Temple and Schur bounds for Fe₃ as a sulfide-bridged linear trimer

All 3 sites are Fe³⁺ (s = 5/2). H = Σ J Sᵢ·Sⱼ over 3 bonds (model values, cm⁻¹):
J = 450 on 1–3
J = 200 on 2–3
J = 170 on 1–2
Bound E(S), the lowest energy of total spin S, and find the ground state's spin.

Bounds are rounded outwards (lower ones down, upper ones up), and the squared elements w and the terms of Schur's sum are rounded up. Errors and differences come from the printed numbers.

With S(…) summing spins, H is H₀ = 450 S₁·S₃ + 170 S(1,3)·S₂ plus V = 30 S₂·S₃. If S(1,3) has spin a, H₀ has Kambe's levels ε = 140 a(a+1) + 85 S(S+1) − 4681.25. Also 30 S₂·S₃ ≥ −30×(5/2)×(5/2 + 1) = −262.5.

By Weyl, a sector's nth level is at least its nth ε − 262.5; ρ is this bound for n = 2. Its first Kambe state has ⟨H⟩ = η ≥ E, where each bond of V adds J × projection factors × the dot product of the groups it joins. V's squared elements w to other states follow from 6j symbols, and only nonzero ones are listed. Temple gives E ≥ η − Σw/(ρ − η) if η < ρ. The Schur complement gives E ≥ L if L < ρ and Σ w/(ε − 262.5 − L) ≤ η − L.

S = 3/2, 4 multiplets: a = 1 at ε = −4082.5, 2 at −3522.5, 3 at −2682.5, 4 at −1562.5.
  η = −4082.5 + 30×(1/2)×(−7/2) = −4135, and ρ = −3785.
  To a = 2 at −3522.5: w = 30²×42/5 = 7560
  Temple: E ≥ −4135 − 7560/350 ≥ −4156.6.
  Schur: L = −4155.5 works, as 7560/370.5 ≤ 20.405 ≤ 20.5.

S = 5/2, 6 multiplets: a = 0 at ε = −3937.5, 1 at −3657.5, 2 at −3097.5, 3 at −2257.5, …
  η = −3937.5 + 0 = −3937.5, and ρ = −3920.
  To a = 1 at −3657.5: w = 30²×1225/48 < 22969
  Temple: E ≥ −3937.5 − 22969/17.5 ≥ −5250.1, worse than Weyl's −4200.
  Schur: L = −4080.6 works, as 22969/160.6 ≤ 143.02 ≤ 143.1.

S = 1/2, 2 multiplets: a = 2 at ε = −3777.5, 3 at −2937.5.
  η = −3777.5 + 30×(1/2)×(−7) = −3882.5, and ρ = −3200.
  To a = 3 at −2937.5: w = 30²×27/16 < 1519
  Temple: E ≥ −3882.5 − 1519/682.5 ≥ −3884.8.
  Schur: L = −3884.8 works, as 1519/684.8 ≤ 2.22 ≤ 2.3.

Diagonalization certifies −4149.0039 ≤ E(3/2) ≤ −4149.0038. Errors from that upper end, relative to η − E ≈ −4135 + 4149.0038 = 14.0038, with Schur and Ritz keeping the lowest Kambe states exactly:
  Weyl: ≥ −4345 (1400%)
  Temple: ≥ −4156.6 (54%)
  1 state: ≥ −4155.5 (46%), ≤ −4135 (100%)
  2 states: ≥ −4149.016 (0.087%), ≤ −4148.89 (0.81%)
  3 states: ≥ −4149.0039 (<0.01%), ≤ −4149.0037 (<0.01%)
Second-order perturbation theory, −4135 − 7560/560 ≈ −4148.50, is too high by 3.6% of η − E.

For other spins Weyl gives E(7/2) ≥ −3325 from a = 1, E(9/2) ≥ −2000 from a = 2, E(11/2) ≥ −225 from a = 3, and no less for the rest. So S = 3/2 is lowest, by between −4080.6 + 4149.0038 = 68.4038 and −3937.5 + 4149.0039 = 211.5039 cm⁻¹.